Levels of the one-dimensional well e^(−x²) + 3e^(−2x²), from integrals of the potential

On the whole line, H = −d²/dx² − g v(x), with v = e^(−x²) + 3e^(−2x²). Write its levels as −κ², with κ₁ > κ₂ > …. Bound κ₁ for g = 0.15, 0.4, 1, 2, 4 and 10, using only integrals of v and its derivatives. Relative errors are in brackets.

Bounds are rounded outwards (lower ones down, upper ones up). Percentages come from the printed numbers.

The Faddeev–Zakharov trace identities say that Σκ = I₁ + m₀, Σκ³ = I₃ − 3m₂, Σκ⁵ = I₅ + 5m₄ and Σκ⁷ = I₇ − 7m₆. The I are the Korteweg–de Vries integrals below, and mₙ = −∫₀^∞ kⁿ ln|t(k)| dk/π, where t is the transmission amplitude. Since |t| ≤ 1, the mₙ are moments of a positive measure, and dropping them gives bounds that alternate in direction.

Here v′ = −2x(1 + 6e^(−x²))e^(−x²) and v″ = (4x² − 2)e^(−x²) + (48x² − 12)e^(−2x²). Over the whole line, and enclosed in interval arithmetic,
∫v = √π + 3√2 √π/2 ≈ 5.532396
∫v² = (9/2 + √2/2 + 2√3)√π ≈ 15.36932
∫v³ = (135 + 10√3 + 135√6 + 162√5)√π/30 ≈ 49.93857
∫v⁴ = (1/2 + 9√6 + 12√5/5 + 81√2/4 + 108√7/7)√π ≈ 172.5838
∫v′² = (9 + √2/2 + 8√3/3)√π ≈ 25.39201
∫vv′² = (3.75 + 6√6 + 2√3/9 + 5.76√5)√π ≈ 56.20733
∫v″² = (54 + 3√2/2 + 32√3/3)√π ≈ 132.2189

I₁ = (1/4)∫gv ≈ 1.383099g
I₃ = (3/16)∫g²v² ≈ 2.881747g²
I₅ = (5/32)∫(g³v³ − g²v′²/2) ≈ 7.802902g³ − 1.983751g²
I₇ = (35/256)∫(g⁴v⁴ − 2g³vv′² + g²v″²/5) ≈ 23.59544g⁴ − 15.36919g³ + 3.615361g²

For g ≤ 1 there is exactly one level: I₁ > 0 requires one, a wall at x = 0 removes at most one, and a validated node count finds none on either side of it. So κ₁ lies above I₁ and I₅^(1/5) (if I₅ > 0), and below I₃^(1/3) and I₇^(1/7). Cauchy–Schwarz does better: m₂² ≤ m₀m₄ raises the lower bound, and m₄² ≤ m₂m₆ lowers the upper one. Errors are measured from the middle of the node count's interval.
- g = 0.15: the four integrals are about 0.207465, 0.0648393, −0.0182996 and 0.0414198. So κ₁ is above 0.207 (39%), and below 0.402 (18%) and 0.635 (87%). Cauchy–Schwarz leaves 0.266 (22%) to 0.372 (9.5%), and node counting gives 0.3398 < κ₁ < 0.3399.
- g = 0.4: the four integrals are about 0.553240, 0.461080, 0.181986 and 0.198873. So κ₁ is above 0.553 (26%) and 0.711 (4.4%), and below 0.773 (4.0%) and 0.794 (6.8%). Cauchy–Schwarz leaves 0.726 (2.4%) to 0.7500 (0.87%), and node counting gives 0.74349 < κ₁ < 0.74350.
- g = 1: the four integrals are about 1.38310, 2.88175, 5.81915 and 11.8416. So κ₁ is above 1.383 (2.8%) and 1.42223 (0.028%), and below 1.42305 (0.029%) and 1.42346 (0.058%). Cauchy–Schwarz leaves 1.42225 (0.027%) to 1.422724 (0.0066%), and node counting gives 1.422630 < κ₁ < 1.422631.

With any number of levels, κ₁³ ≤ I₃, κ₁⁷ ≤ I₇ and κ₁² ≥ I₅/I₃. If κ₁³ has to exceed I₃/2, then κ₁⁵ + (I₃ − κ₁³)^(5/3) ≥ I₅ is stronger.
- g = 2: the four integrals are about 2.76620, 11.5270, 54.4882 and 269.035. So κ₁ is below 2.259 (1.6%) and 2.22391 (0.023%), and above 2.174 (2.2%) and 2.2214 (0.090%). As I₁ exceeds the best upper bound, there are at least two levels. Node counting gives 2.223396 < κ₁ < 2.223397, and numerically κ ≈ 2.223 and 0.7668, whose cubes make up 99% of I₃.
- g = 4: the four integrals are about 5.53240, 46.1080, 467.646 and 5114.65. So κ₁ is below 3.59 (6.3%) and 3.388 (0.34%), and above 3.18 (5.8%) and 3.3748 (0.050%). As I₁ exceeds the best upper bound, there are at least two levels. Node counting gives 3.37650 < κ₁ < 3.37651, and numerically κ ≈ 3.377, 1.959 and 0.3466, whose cubes make up 99.9% of I₃.
- g = 10: the four integrals are about 13.8310, 288.175, 7604.53 and 220947. So κ₁ is below 6.61 (16%) and 5.81 (2.2%), and above 5.13 (9.8%). As I₁ exceeds twice the best upper bound, there are at least three levels. Node counting gives 5.685 < κ₁ < 5.686, and numerically κ ≈ 5.6859, 4.3039, 2.8327 and 1.2222, whose cubes make up 99.97% of I₃.